Two bosons and an impurity in a one-dimensional trap

Two identical bosons A of mass 1 and an atom B of mass 6 move on a continuous line, each in a harmonic trap with ħ = ω = 1. Pairs repel by gδ(x − x′), with g(AA) = 1 and g(AB) = 3. E is the lowest level of odd parity of the internal motion, without the centre of mass's ½.

Bounds are rounded outwards (lower ones down, upper ones up). Gaps come from the printed numbers.

In mass-scaled coordinates this is a plane oscillator, where a pair of reduced mass μ makes a δ line of strength γ = g√μ: 1√(1/2) = 0.70711 for AA and 3√(6/7) = 2.7775 for AB. Each ordering fills a wedge of angle φ, with cos²φ = (1/2) × (6/7)/1² = 3/7 (49.107°) for AAB and cos²φ = (6/7) × (6/7)/6² = 1/49 (81.787°) for ABA. Free levels are 2, 4, 4, 6, 6, 6, 8, 8, …, and hard cores on all three pairs give 1 + 180°/49.107° in AAB, so 2 ≤ E ≤ 4.666.

In the free state with (1, 0) quanta along and across AA, √π V = 0.70711 + 2 × 2.7775 × 3/7 ≈ 3.088, so first order estimates 2 + 3.088/√π = 3.742.

Weinstein weakens each line by letting it act on only n Hermite modes. With G their free resolvent, each negative eigenvalue of 1/γ + G(ε) is a level lifted above ε. Take ε = 2.95 and the mode x exp(−x²/2), which leaves 1.45 for the motion across. On one line G = Γ(−0.475)/2Γ(0.025) = −0.045099. Between lines whose directions differ by θ, √π G = Σⱼ C(2j, j) 4⁻ʲ cos²ʲ⁻¹θ (cos²θ − 2j sin²θ)/(2j + 2 − ε):
AA and AB, θ = 49.107°: √(3/7) × [−1/0.95 − (5/14)/1.05 − (117/392)/3.05 − (135/784)/5.05 − 0.0892/7.05 + …], so the whole series gives G = −0.570784
AB and the other AB, θ = 180° − 81.787°: −√(1/49) × [−1/0.95 − (95/98)/1.05 − (573/19208)/3.05 − 0.000762/5.05 − 1.82×10⁻⁵/7.05 + …], so G = 0.160052.
On AA and the normalized sum of the AB modes (whose coupling to AA gains √2), 1/γ + G = [[1.414214 − 0.045099, −0.807210], [−0.807210, 0.360041 − 0.045099 + 0.160052]], with eigenvalues −0.00069 and 1.84. Of one free level under 2.95, none can stay, so E ≥ 2.95. At 3.01, [[1.423, −0.787], [−0.787, 0.528]] lifts zero of one, too few.

Rayleigh–Ritz with polynomials in each wedge's polar coordinates gives upper bounds. Gaps are relative to the shift from 2, about 0.984.
n | trial functions | lower | upper | gap | time
1 | 4 | 2.95 | 3.19 | 24% | 80 ms
2 | 12 | 2.9817 | 2.9855 | 0.39% | 90 ms
4 | 40 | 2.98399 | 2.98429 | 0.030% | 0.10 s
8 | 84 | 2.984240 | 2.984281 | 0.0042% | 0.14 s
16 | 180 | 2.9842738 | 2.9842801 | 0.00064% | 0.27 s
32 | 288 | 2.9842789 | 2.9842801 | 0.00012% | 0.62 s
So 2.9842789 ≤ E ≤ 2.9842801. Eight modes give 2.553 without AA (whose trial ⟨V⟩ is 0.343) and 2.306 without AB (whose trial ⟨V⟩ is 0.242).

The same methods enclose the other low levels of this symmetry.
level | free | bounds (lower at n = 8) | all cores hard
second | 4 | [4.860363, 4.860442] | 1 + 360°/81.787° ≈ 5.402 in ABA
third | 4 | [4.939850, 4.939912] | 3 + 180°/49.107° ≈ 6.665 in AAB
fourth | 6 | [6.464723, 6.464726] | 3 + 360°/81.787° ≈ 7.402 in ABA
fifth | 6 | [6.80219, 6.80243] | 1 + 360°/49.107° ≈ 8.331 in AAB
sixth | 6 | [6.904156, 6.904253] | 5 + 180°/49.107° ≈ 8.665 in AAB

Scaling all couplings:
g(AA), g(AB) | lower at n = 16 | upper
0.1, 0.3 | 2.1612492 | 2.1612493
0.5, 1.5 | 2.6232281 | 2.6232302
2, 6 | 3.419753 | 3.419765
10, 30 | 4.2910884 | 4.2910934